A quantum dot of 17 unit cubes in three layers

Layer 1:
· · · ·
A · · ·
B C · ·
· · · ·

Layer 2:
· D · ·
E F G H
I J K L
M · N ·

Layer 3:
· · · ·
O · · ·
P Q · ·
· · · ·

Layers are stacked along z, with x to the right and y up the page. Bound the lowest eigenvalue λ of the continuum −∇² in the union of A to Q, with ψ = 0 on its surface. Then bound the probabilities of some well-occupied cubes.

Bounds, including those on probabilities, are rounded outwards (lower ones down, upper ones up). Gaps and the probabilities' ranges come from the printed bounds.

Enlarging the dot lowers λ, so the enclosing 4×4×3 box gives λ ≥ π²(1/16 + 1/16 + 1/9) ≥ 2.330. The ball of the same volume 17, with a radius just under 1.5951, lies lower too (Faber–Krahn), so λ ≥ π²/1.5951² ≥ 3.879. Along a wall-to-wall chord of length ℓ, the kinetic energy is at least π²/ℓ² per unit probability. Summed over the axis-parallel chords through a point, 1/ℓ² is 1/16 + 1/9 + 1/9 = 41/144 in E, I and J; 1/9 + 1/4 + 1/4 = 11/18 in B and P; 1/16 + 1/9 + 1 = 169/144 in F, G and K; 1/16 + 1/4 + 1 = 21/16 in H and L; 1/9 + 1/4 + 1 = 49/36 in A, C, O and Q; 1/9 + 1 + 1 = 19/9 in D, M and N. So λ ≥ 41π²/144 ≥ 2.810.

A plane section, which costs at least its own lowest level (certified separately), can replace two of the chords. Each cube then pays for its section and for the chord normal to it.

normal | sections and their lower bounds | a cheapest cube | λ ≥
x | ABEIMOP 3.26; CDFJQ 8.00; GKN 10.96; HL 12.33 | E: 3.26 + π²/16 | 3.87
y | BCIJKLPQ 3.26; AEFGHO 7.99; D, M, N 19.73 | I: 3.26 + π²/9 | 4.35
z | DEFGHIJKLMN 2.69; ABC, OPQ 9.58 | E: 2.69 + π²/9 | 3.78

The inscribed 4×2×1 box EFGHIJKL gives λ ≤ 21π²/16 ≤ 12.96. A better trial state mixes the normalized ground states of four boxes, each extended by zero: u₁ on EFGHIJKL (4×2×1, level 12.96), u₂ on ABEIOP (1×2×3, level 13.44), u₃ on BCIJPQ (2×1×3, level 13.44) and u₄ on EIM (1×3×1, level 20.84). Where they overlap, (∫uᵢuⱼ, ∫∇uᵢ·∇uⱼ) is (0.171, 0.719) for u₁u₂; (0.258, 1.08) for u₁u₃; (0.194, 2.26) for u₁u₄; (0.360, 2.18) for u₂u₃; (0.580, 7.01) for u₂u₄; (0.307, 1.44) for u₃u₄. These are rounded to the safe side, and ψ = 10u₁ + 8u₂ + 10u₃ + u₄ has ∫ψ² ≥ 420.86 and ∫|∇ψ|² ≤ 4387, so λ ≤ 10.43.

Hersch's method gives each shared face its own number p, and adds p∫ψ² over that face to the energy on one side and −p∫ψ² on the other, which changes nothing in total. Each cube then separates into intervals with these Robin coefficients at their ends (∞ at walls), and λ is at least the lowest cube's level. The table gives each interval's two coefficients and its ground state, with rounded constants and coordinates measured within the cube, and adds up the exact levels, each rounded down.

cube | x ends: ground state | y | z | level ≥
A | (∞, ∞): sin(πx) | (−1.2, ∞): sinh(0.790(1−y)) | (∞, −1.5): sinh(1.29z) | 9.86 − 0.63 − 1.66 = 7.57
B | (∞, 0.8): sin(1.96x) | (∞, 1.2): sin(2.09y) | (∞, −1.2): sinh(0.790z) | 3.83 + 4.37 − 0.63 = 7.57
C | (−0.8, ∞): sin(0.759(1−x)) | (∞, ∞): sin(πy) | (∞, −1.8): sinh(1.68z) | 0.57 + 9.86 − 2.82 = 7.61
D | (∞, ∞): sin(πx) | (−3.4, ∞): sinh(3.39(1−y)) | (∞, ∞): sin(πz) | 9.86 − 11.51 + 9.86 = 8.21
E | (∞, 0.9): sin(1.99x) | (−0.5, ∞): sin(1.17(1−y)) | (1.5, 1.5): cos(1.54z − 0.77) | 3.97 + 1.35 + 2.37 = 7.69
F | (−0.9, 1.8): sinh(0.747(1−x) + 0.44) | (−1.4, 3.4): sinh(1.31(1−y) + 0.41) | (∞, ∞): sin(πz) | −0.56 − 1.73 + 9.86 = 7.57
G | (−1.8, 2.1): sinh(1.79(1−x) + 1.3) | (−0.6, ∞): sin(1.05(1−y)) | (∞, ∞): sin(πz) | −3.22 + 1.10 + 9.86 = 7.74
H | (−2.1, ∞): sinh(2.03(1−x)) | (−0.3, ∞): sin(1.35(1−y)) | (∞, ∞): sin(πz) | −4.12 + 1.82 + 9.86 = 7.56
I | (∞, 0.5): sin(1.84x) | (3.4, 0.5): sin(1.48y + 0.41) | (1.2, 1.2): cos(1.41z − 0.71) | 3.37 + 2.20 + 1.98 = 7.55
J | (−0.5, 2.1): sin(0.596(1−x) + 0.28) | (∞, 1.4): sin(2.15y) | (1.8, 1.8): cos(1.65z − 0.83) | 0.35 + 4.61 + 2.73 = 7.69
K | (−2.1, 2.3): sinh(2.10(1−x) + 1.5) | (3.4, 0.6): sin(1.52y + 0.42) | (∞, ∞): sin(πz) | −4.40 + 2.32 + 9.86 = 7.78
L | (−2.3, ∞): sinh(2.25(1−x)) | (∞, 0.3): sin(1.74y) | (∞, ∞): sin(πz) | −5.06 + 3.03 + 9.86 = 7.83
M | (∞, ∞): sin(πx) | (∞, −3.4): sinh(3.39y) | (∞, ∞): sin(πz) | 9.86 − 11.51 + 9.86 = 8.21
N | (∞, ∞): sin(πx) | (∞, −3.4): sinh(3.39y) | (∞, ∞): sin(πz) | 9.86 − 11.51 + 9.86 = 8.21
O | (∞, ∞): sin(πx) | (−1.2, ∞): sinh(0.790(1−y)) | (−1.5, ∞): sinh(1.29(1−z)) | 9.86 − 0.63 − 1.66 = 7.57
P | (∞, 0.8): sin(1.96x) | (∞, 1.2): sin(2.09y) | (−1.2, ∞): sinh(0.790(1−z)) | 3.83 + 4.37 − 0.63 = 7.57
Q | (−0.8, ∞): sin(0.759(1−x)) | (∞, ∞): sin(πy) | (−1.8, ∞): sinh(1.68(1−z)) | 0.57 + 9.86 − 2.82 = 7.61

Hence λ ≥ 7.55, set by I, which beats the planes' 4.35. Subdividing tightens this. Each row below uses the optimal p on its grid for the lower bound, and Rayleigh–Ritz with piecewise triquadratic functions for the upper one. Graded parts grow as 1:3:5 from both ends.

parts per side | numbers p | functions | lower | upper | gap/upper | time
1 | 23 | 47 | 7.64 | 8.83 | 13% | 20 ms
2 equal | 296 | 687 | 7.79 | 8.61 | 9.5% | 70 ms
4 equal | 2816 | 7007 | 8.09 | 8.51 | 4.9% | 0.9 s
4 graded | 2816 | 7007 | 8.21 | 8.48 | 3.2% | 0.9 s
6 graded | 10008 | 25487 | 8.31 | 8.46 | 1.8% | 6.8 s

Add a potential ±v where the ground state has probability P. As a trial state it gives λ(±v) ≤ λ ± vP, so with λ ≤ 8.46, Hersch's lower bounds on λ(+v) and λ(−v) confine P.

place | v | λ(+v) ≥ | λ(−v) ≥ | proved range of P | best trial state
I | 5 | 9.41 | 6.21 | 19.0% to 45.0% | 32.3%
J | 5 | 9.01 | 6.58 | 11.0% to 37.6% | 22.1%
E | 5 | 8.73 | 7.10 | 5.4% to 27.2% | 14.7%